A sum of squares for a Heisenberg magnet on a tree of seven sites

Site i has spin sᵢ and spin vector Sᵢ (ħ = 1). Enclose the lowest eigenvalue E₀ of
  H = 4S₁·S₂ + 4S₂·S₃ + 2S₃·S₄ + 5S₃·S₅ + 2S₅·S₆ + 2S₅·S₇, with all spins 1/2

Bounds are rounded outwards (lower ones down, upper ones up). Percentages come from the rounded numbers as printed.

The aim is to write the energy as a constant plus squares A†A, whose means cannot be negative. Write [i j] for 4Sᵢ·Sⱼ. For spins ½, [i j]² = 3 − 2[i j] and [i j][j k] + [j k][i j] = 2[i k]. H is unchanged by the site permutation (6 7). Average the ground state over the group that this generates, and write ≃ between operators that then have equal means. Let K = 4H ≃ 4[1 2] + 4[2 3] + 2[3 4] + 5[3 5] + 4[5 6], and take
  A₁ = 9 + 3[1 2] + [1 3] + 2[2 3]
    A₁² = 123 + 40[1 2] + 28[1 3] + 34[2 3]
  A₂ = 7 + 2[3 5] + [5 6] + [5 7]
    A₂² = 67 + 20[3 5] + 12[5 6] + 12[5 7] + 4[3 6] + 4[3 7] + 2[6 7] ≃ 67 + 20[3 5] + 24[5 6] + 8[3 6] + 2[6 7]
  A₃ = 6 − 2[1 3] + [3 4] + [3 5]
    A₃² = 54 − 32[1 3] + 10[3 4] + 10[3 5] − 4[1 4] − 4[1 5] + 2[4 5]
  A₄ = 2[1 6] + 2[2 6] + 5[3 6] + 2[4 6] + 2[5 6] + 2[6 7]
    A₄² = 135 − 8[1 6] + 8[1 2] + 20[1 3] + 8[1 4] + 8[1 5] + 8[1 7] − 8[2 6] + 20[2 3] + 8[2 4] + 8[2 5] + 8[2 7] − 50[3 6] + 20[3 4] + 20[3 5] + 20[3 7] − 8[4 6] + 8[4 5] + 8[4 7] − 8[5 6] + 8[5 7] − 8[6 7] ≃ 135 + 8[1 2] + 20[1 3] + 8[1 4] + 8[1 5] + 20[2 3] + 8[2 4] + 8[2 5] − 30[3 6] + 20[3 4] + 20[3 5] + 8[4 5] − 8[6 7]
Let W = 11A₁² + 20A₂² + 10A₃² + 5A₄², and compare it with the energy term by term:
operator | coefficient in W | in 120K
[1 2] | 11·40 + 5·8 = 480 | 480
[2 3] | 11·34 + 5·20 = 474 | 480
[3 4] | 10·10 + 5·20 = 200 | 240
[3 5] | 20·20 + 10·10 + 5·20 = 600 | 600
[5 6] | 20·24 = 480 | 480
[1 3] | 11·28 + 10·(−32) + 5·20 = 88 | 0
[3 6] | 20·8 + 5·(−30) = 10 | 0
[6 7] | 20·2 + 5·(−8) = 0 | 0
[1 4] | 10·(−4) + 5·8 = 0 | 0
[1 5] | 10·(−4) + 5·8 = 0 | 0
[4 5] | 10·2 + 5·8 = 60 | 0
[2 4] | 5·8 = 40 | 0
[2 5] | 5·8 = 40 | 0
1 | 11·123 + 20·67 + 10·54 + 5·135 = 3908 | 0
So 120K ≃ W − 3908 + 6[2 3] + 40[3 4] − 88[1 3] − 10[3 6] − 60[4 5] − 40[2 4] − 40[2 5]. As ⟨W⟩ ≥ 0 and each bracket is −3 or 1, 4E₀ ≥ (−3908 − 18 − 120 − 88 − 10 − 60 − 40 − 40)/120 = −357/10 = −35.7.

For an upper bound, take 2a + b − c + d, where a = (1,2)(3,5)(4,6), b = (1,2)(3,4)(5,6), c = (1,4)(2,3)(5,6), d = (1,2)(3,4)(5,7) are products of singlets (↑↓ − ↓↑)/√2, with the free spin up. Between two of them, Sᵢ·Sⱼ is −3/4 or 3/4 times the overlap if their bonds link i to j in an odd or even number of steps, and otherwise 0. So
  ⟨a|H|a⟩ = (3/4)(−4 − 5) = −27/4
  ⟨a|b⟩ = 1/2, ⟨a|H|b⟩ = (3/8)(−4 − 2 − 5 − 2) = −39/8
  ⟨a|c⟩ = −1/4, ⟨a|H|c⟩ = (−3/16)(−4 − 4 − 2 − 5 − 2) = 51/16
  ⟨a|d⟩ = 1/4, ⟨a|H|d⟩ = (3/16)(−4 − 2 − 5 − 2 − 2) = −45/16
  ⟨b|H|b⟩ = (3/4)(−4 − 2 − 2) = −6
  ⟨b|c⟩ = −1/2, ⟨b|H|c⟩ = (−3/8)(−4 − 4 − 2 − 2) = 9/2
  ⟨b|d⟩ = 1/2, ⟨b|H|d⟩ = (3/8)(−4 − 2 − 2 − 2) = −15/4
  ⟨c|H|c⟩ = (3/4)(−4 − 2) = −9/2
  ⟨c|d⟩ = −1/4, ⟨c|H|d⟩ = (−3/16)(−4 − 4 − 2 − 2 − 2) = 21/8
  ⟨d|H|d⟩ = (3/4)(−4 − 2 − 2) = −6
and ⟨H⟩ = [4·(−27/4) + 4·(−39/8) − 4·(51/16) + 4·(−45/16) − 6 − 2·(9/2) + 2·(−15/4) − 9/2 − 2·(21/8) − 6]/[4 + 4·(1/2) − 4·(−1/4) + 4·(1/4) + 1 − 2·(−1/2) + 2·(1/2) + 1 − 2·(−1/4) + 1] = −145/18 ≤ −8.0555.

Hence −8.925 ≤ E₀ ≤ −8.0555, a gap of 11% of the trial energy's depth below the spectrum's mean (at 0). Numerically (uncertified) E₀ ≈ −8.3623, so the lower bound has 65% of the slack.